Weighted cluster bounds for the periodic Anderson model on the stacked honeycomb lattice at n = 2

Spin-½ electrons move on an infinite three-dimensional lattice with sites A and B in each cell. Each site i also has a second orbital, labelled i′. Each cell's bonds, with the far end's cell offset in brackets, are of two types:
  α: A–B, B–A(1,0,0), B–A(0,1,0), with t = 1
  β (between layers): A–A(0,0,1), B–B(0,0,1), with t = 0.25
Each site has five bonds.

  H = −Σ_bonds t T_ij + Σ_sites [U₂ d_i′ − v T_ii′],

with T_ij = Σ_σ (c†_iσ c_jσ + h.c.), n_i = n_i↑ + n_i↓ and d_i = n_i↑ n_i↓. Here U₂ = 8 and v = 0.75. There are n = 2 electrons per site, or 4 per cell, and e is the ground-state energy per site. How well do clusters of 2 to 4 sites, and stars, bound e from below?

Bounds are rounded outwards (lower ones down, upper ones up), and levels are rounded down unless marked “about”. Unless stated otherwise, gaps and percentages come from the printed numbers.

Single bonds. Sharing each site's terms equally among its bonds writes H − μ Σ (n_i + n_i′), with μ = 1, as a sum of two-site operators h.
  α, 3 per cell: h = −T_12 − 0.15(T_11′ + T_22′) + 1.6(d_1′ + d_2′) − 0.2(n_1 + n_1′ + n_2 + n_2′). With N = 0 to 8 electrons the lowest levels are 0, −0.7 − 0.05√109 ≥ −1.2221, −2.4439, −2.6593, −2.8324, −2.0908, −1.2460, 0.5 − 0.15√5 ≥ 0.1645 and 1.6.
  β, 2 per cell: h = −0.25 T_12 − 0.15(T_11′ + T_22′) + 1.6(d_1′ + d_2′) − 0.2(n_1 + n_1′ + n_2 + n_2′). The levels are 0, −0.325 − 0.025√61 ≥ −0.5203, −1.0335, −1.2792, −1.4302, −1.3835, −1.2286, 0.875 − 0.075√85 ≥ 0.1835 and 1.6.
A cell has ⟨Σ (n_i + n_i′)⟩ = 4, so e ≥ [3 × (−2.8324) + 2 × (−1.4302) + 1 × 4]/2 = −3.6788.

Stars. Give each site its own terms, with μ = 0.4, and half of each of its bonds. Its neighbours then enter through a single orbital 2, with hopping ½√(Σt²).
  Σt² = 3 × 1² + 2 × 0.25², so h = −√0.78125 T_12 − 0.75 T_11′ + 8 d_1′ − 0.4(n_1 + n_1′), with lowest levels 0, −1.4631, −2.8151, −2.8759, −2.3660, −1.2706 and 6.4 for N = 0 to 6.
So e ≥ [2 × (−2.8759) + 0.4 × 4]/2 = −2.0759.

Upper bounds come from trial states. Uncorrelated sites, filled at random so as to minimize just the on-site terms, have energy about −1.1241. A Hartree–Fock state in a doubled cell (local spins up to 0.42 per orbital, hardly any net spin) gives e ≤ −1.8323. Separate rods holding 1/2 of the bonds, in matrix-product states of bond dimension 50, give e ≤ −1.7289. A gap is the distance from a lower bound to −1.8323, relative to the energy −1.1241 + 1.8323 = 0.7082 gained over the uncorrelated sites.

Anderson's clusters. Averaging a ground state over the lattice's symmetries keeps its energy and gives equivalent terms equal means. All sites are equivalent. So if a cluster operator h has the same total coefficient, for each type of term, as one cell of H − μ Σ (n_i + n_i′), then 2e − 4μ = ⟨h⟩, which is at least the lowest level λ of h over all sectors of particle number and Sᶻ. Each bound has its own best μ, and a cluster's means refer to a mixture of the lowest states of h with the right density. The table gives the lower bound on e when each total is shared equally, and when the shares are optimized. Sites are named by position, so B100 is site B of cell (1,0,0).
row | sites | shape | bonds | largest sector | equal weights | optimized | gap | seconds
(a) | A000 B000 A001 | path | 1α 1β | 400 | −3.4714 | −3.1808 | 190% | 1
(b) | A000 B000 A001 B001 | 4-ring | 2α 2β | 4900 | −3.1324 | −3.1324 | 184% | 2
(c) | A000 B000 B001 A010 | star | 2α 1β | 4900 | −2.7540 | −2.4415 | 86% | 56
At equal size, optimized (c) beats (b) despite having fewer bonds. No row reaches the star bound.

Number the sites as listed, from 1. Row (a) has bonds α 12, β 13. In its certificate, at μ = 0.84, h is the sum over rows of the coefficient times the average of the operators.
operators | equal share | mean at equal shares (uncertified) | optimized coefficient, rounded
T_ii′, total −1.5:
  T_11′ | 1/3 | 0.24 | −0.76
  T_22′ | 1/3 | 0.25 | −0.74
  T_33′ | 1/3 | 1.55 | 0
d_i′, total 16:
  d_1′ | 1/3 | 0.002 | 7.16
  d_2′ | 1/3 | 0.002 | 8.84
  d_3′ | 1/3 | 0.01 | 0
n_i, total −1.68:
  n_1 | 1/3 | 1.01 | −0.87
  n_2 | 1/3 | 1.03 | −0.82
  n_3 | 1/3 | 1.45 | 0.01
n_i′, total −1.68:
  n_1′ | 1/3 | 0.99 | −0.48
  n_2′ | 1/3 | 0.98 | −1.2
  n_3′ | 1/3 | 0.54 | 0
The terms that leave no choice add −3 T_12 − 0.5 T_13.
With 0, 1, 2, … electrons the lowest levels are about 0.00, −4.05, −8.10, −9.27, −9.710, −9.722, −9.722, −9.722, −9.718, −7.72, −5.20, 1.57, 9.28. The proved minimum gives e ≥ [−9.7218 + 0.84 × 4]/2 = −3.1809. A separate certificate, not shown, has less rounded coefficients, and its own minimum over all particle numbers gives −3.1808. Equal weights let ⟨T_33′⟩ exceed ⟨T_11′⟩ by 1.31, and the optimum brings both to about 0.38.

Reweighting (a) gains 0.2906, or 18% of its gap at equal weights. By the unrounded bounds of separate runs, reweighting only T_ii′ gives 69% of that gain, only n_i with n_i′ gives 58% and only d_i′ gives 1%. Reweighting all but T_ii′ gives 68%, all but n_i with n_i′ gives 70% and all but d_i′ gives 96%.

The gap 1.3485 of (a) splits among the terms of H by the difference of their uncertified means:
term | coefficient per site | mean in the bound | in the best trial state | part of the gap
T_ii′ | −0.75 | 0.37978 | 0.64464 | −0.1986
T_ij on α bonds | −1.5 | 1.87628 | 0.90680 | 1.4542
T_ij on β bonds | −0.25 | 0.42373 | 0.12336 | 0.0751
d_i′ | 8 | 0.00305 | 0.00527 | 0.0178

Result: −2.0759 ≤ e ≤ −1.8323, a gap of 34%. The lower bound comes from the stars, as worked above.